Boundary terms in a cluster bound for the spinless t–V model on a two-dimensional net with triangles and three sites per cell at n = 5/9

Spinless fermions move on an infinite two-dimensional lattice with sites A, B and C in each cell. Each cell's bonds, with the far end's cell offset in brackets, are of four types:
  α: A–C, C–B(1,1)
  β: B–C, C–A(0,1)
  γ: A–A(0,1), B–B(1,1)
  δ: B–A(0,1)
Coordination numbers are 5 for A and B, and 4 for C.

  H = Σ_bonds [−t T_ij + V n_i n_j],

with T_ij = c†_i c_j + h.c. and n_i = c†_i c_i. Here t = 1 and V = 0.5. There are n = 5/9 fermions per site, or 5/3 per cell, and e is the ground-state energy per site.

Take the cluster A00 B00 C00 A01 B01 C01 A02 B11 B12, with sites numbered 1 to 9 in that order. Sites are named by position, so B10 is site B of cell (1,0). Which equalities between the means of equivalent operators raise its lower bound on e most, once the weights of H's own terms are optimized?

Bounds are rounded outwards (lower ones down, upper ones up). Gaps and percentages come from the printed numbers.

Averaging a ground state over the lattice's symmetries keeps its energy and gives equivalent terms equal means. The equivalent sites are A ~ B. So if a cluster operator h has the same total coefficient, for each type of term, as one cell of H − μ Σ n_i, then 3e − (5/3)μ = ⟨h⟩, which is at least the lowest level λ of h over all sectors of particle number. Each bound has its own best μ, and a cluster's means refer to a mixture of the lowest states of h with the right density. The cluster has the bonds α 13 38 46 69, β 23 34 56 67, γ 14 28 47 59, δ 24 57. Equal weights give
  h = −0.5(T_13 + T_14 + T_23 + T_24 + T_28 + T_34 + T_38 + T_46 + T_47 + T_56 + T_57 + T_59 + T_67 + T_69) + 0.25(n_1 n_3 + n_1 n_4 + n_2 n_3 + n_2 n_4 + n_2 n_8 + n_3 n_4 + n_3 n_8 + n_4 n_6 + n_4 n_7 + n_5 n_6 + n_5 n_7 + n_5 n_9 + n_6 n_7 + n_6 n_9) − μ[(2/7)(n_1 + n_2 + n_4 + n_5 + n_7 + n_8 + n_9) + 0.5(n_3 + n_6)],
and e ≥ −0.7183 at μ ≈ 2.59. The largest sector has 126 states. Some of the means that should agree are (uncertified)
  T_13 0.706, T_38 0.516, T_46 0.592, T_69 0.563;
  n_1 n_3 0.190, n_3 n_8 0.192, n_4 n_6 0.159, n_6 n_9 0.323;
  T_23 0.305, T_34 0.232, T_56 0.052, T_67 0.165;
  n_2 n_3 0.206, n_3 n_4 0.189, n_5 n_6 0.327, n_6 n_7 0.403;
  T_14 0.345, T_28 0.601, T_47 0.318, T_59 0.458;
  n_1 n_4 0.224, n_2 n_8 0.147, n_4 n_7 0.234, n_5 n_9 0.293;
  T_24 0.397, T_57 0.689;
  n_2 n_4 0.142, n_5 n_7 0.235;
  n_1 0.633, n_2 0.463, n_4 0.407, n_5 0.535, n_7 0.662, n_8 0.529, n_9 0.660;
  n_3 0.498, n_6 0.614.
The optimized weights, at μ = 2.5, round to
  h = −0.54 T_38 − 1.19 T_46 − 0.27 T_69 − 0.55 T_23 − 0.56 T_34 − 0.35 T_56 − 0.54 T_67 − 0.43 T_14 − 0.5 T_28 − 0.86 T_47 − 0.21 T_59 − 0.69 T_24 − 0.31 T_57 + 0.16 n_1 n_3 + 0.06 n_3 n_8 + 0.51 n_4 n_6 + 0.27 n_6 n_9 − 0.02 n_2 n_3 + 0.51 n_3 n_4 + 0.23 n_5 n_6 + 0.28 n_6 n_7 + 0.6 n_1 n_4 − 0.06 n_2 n_8 + 0.33 n_4 n_7 + 0.13 n_5 n_9 + 0.4 n_2 n_4 + 0.1 n_5 n_7 − 0.42 n_1 − 0.66 n_2 − 2.18 n_4 − 0.42 n_5 − 0.62 n_7 − 0.5 n_8 − 0.2 n_9 − 0.99 n_3 − 1.51 n_6.
With 0, 1, 2, … fermions the lowest levels are about 0.00, −3.73, −5.38, −6.03, −6.103, −6.105, −6.108, −6.086, −5.66, −4.00. The proved minimum gives e ≥ [−6.1076 + 2.5 × 5/3]/3 ≥ −0.6470. A separate certificate, not shown, has less rounded coefficients, and its own minimum over all particle numbers gives −0.6449.

Upper bounds come from trial states. Uncorrelated sites, filled at random, have energy 175/486. A Hartree–Fock state with about equal densities on equivalent sites gives e ≤ −0.5224. Separate strips holding 19/21 of the bonds, in matrix-product states of bond dimension 50, give e ≤ −0.4748. A gap is the distance from a lower bound to −0.5224, relative to the energy 175/486 + 0.5224 ≈ 0.8825 gained over the uncorrelated sites.

If operators F and G are equivalent in the lattice, a multiple of F − G may be added to h, and the best one forces ⟨F⟩ = ⟨G⟩. For the five types of operator whose means disagree most, among simple ones on up to three orbitals, imposing just the most violated relation gives
  T_89 − T_25, with mean 0.439: e ≥ −0.6364;
  T_48 − T_79, with mean 0.413: e ≥ −0.6047;
  T_49 − T_18, with mean 0.330: e ≥ −0.6324;
  n_1 T_48 − n_4 T_79, with mean 0.288: e ≥ −0.6160;
  n_7 T_49 − n_4 T_18, with mean 0.264: e ≥ −0.6278.
Each step below makes such trials and keeps the best, reoptimizing all coefficients. An arrow is a translation, and ~ another symmetry.
step | F | G | their sites | ⟨F⟩, ⟨G⟩ before | both after | lower bound | its rise as a share of the starting gap
1 | T_48 | T_79 | A01 B11 → A02 B12 | −0.204, −0.617 | −0.268 | −0.6047 | 33%
2 | T_89 | T_25 | B11 B12 → B00 B01 | 0.076, −0.335 | −0.080 | −0.6037 | 0.8%
3 | T_45 | T_12 | A01 B01 → A00 B00 | −0.265, −0.319 | −0.263 | −0.6035 | 0.2%
4 | T_49 | T_18 | A01 B12 → A00 B11 | −0.210, −0.277 | −0.218 | −0.6024 | 0.9%
5 | n_1 T_38 | n_4 T_69 | A00 C00 B11 → A01 C01 B12 | 0.352, 0.322 | 0.325 | −0.6021 | 0.2%
6 | n_4 n_8 | n_7 n_9 | A01 B11 → A02 B12 | 0.290, 0.266 | 0.288 | −0.6019 | 0.2%
7 | n_1 T_23 | n_4 T_56 | A00 B00 C00 → A01 B01 C01 | 0.233, 0.216 | 0.218 | −0.6017 | 0.2%
8 | n_2 T_38 | n_7 T_46 | B00 C00 B11 ~ A02 A01 C01 | 0.233, 0.221 | 0.223 | −0.6016 | 0.1%
9 | n_8 T_24 | n_9 T_57 | B11 B00 A01 → B12 B01 A02 | 0.254, 0.239 | 0.252 | −0.6015 | 0.1%
10 | n_3 T_12 | n_3 T_48 | C00 A00 B00 ~ C00 A01 B11 | −0.209, −0.221 | −0.216 | −0.6015 | 0%

Optimizing the weights of H's terms imposes 27 relations and gives −0.6449. Whole families add to that:
family | more relations | lower bound | share of that gap closed
+ n_k T_ij | 44 | −0.6023 | 35%
+ T_ij | 5 | −0.6024 | 35%
+ n_k n_i n_j | 14 | −0.6235 | 17%
+ n_i n_j | 5 | −0.6277 | 14%
+ the families on up to two orbitals together | 10 | −0.6020 | 35%
+ the families on up to three orbitals together | 68 | −0.6009 | 36%
The single families' largest mismatches at the optimized weights are n_1 T_48 −0.021 against n_4 T_79 −0.309; T_89 −0.042 against T_25 −0.481; n_3 n_4 n_8 0.108 against n_6 n_7 n_9 0.040; n_4 n_8 0.303 against n_7 n_9 0.211.
The last row took 4 s from a warm start, and the ten chosen relations reach 99% of its gain over their starting point.

The gap 0.0785 of the best bound splits among the terms of H by the difference of their uncertified means:
term | coefficient per site | mean in the bound | in the best trial state | part of the gap
T_ij on α bonds | −2/3 | 0.4972 | 0.4560 | 0.027
n_i n_j on α bonds | 1/3 | 0.2413 | 0.2641 | 0.008
T_ij on β bonds | −2/3 | 0.2680 | 0.2922 | −0.016
n_i n_j on β bonds | 1/3 | 0.2898 | 0.2947 | 0.002
T_ij on γ bonds | −2/3 | 0.4107 | 0.3804 | 0.020
n_i n_j on γ bonds | 1/3 | 0.2457 | 0.2571 | 0.004
T_ij on δ bonds | −1/3 | 0.3547 | 0.2643 | 0.030
n_i n_j on δ bonds | 1/6 | 0.2545 | 0.2758 | 0.004

Result: −0.6009 ≤ e ≤ −0.5224, a gap of 8.9%. The lower bound comes from adding the families on up to three orbitals together, by a separate certificate that is not shown.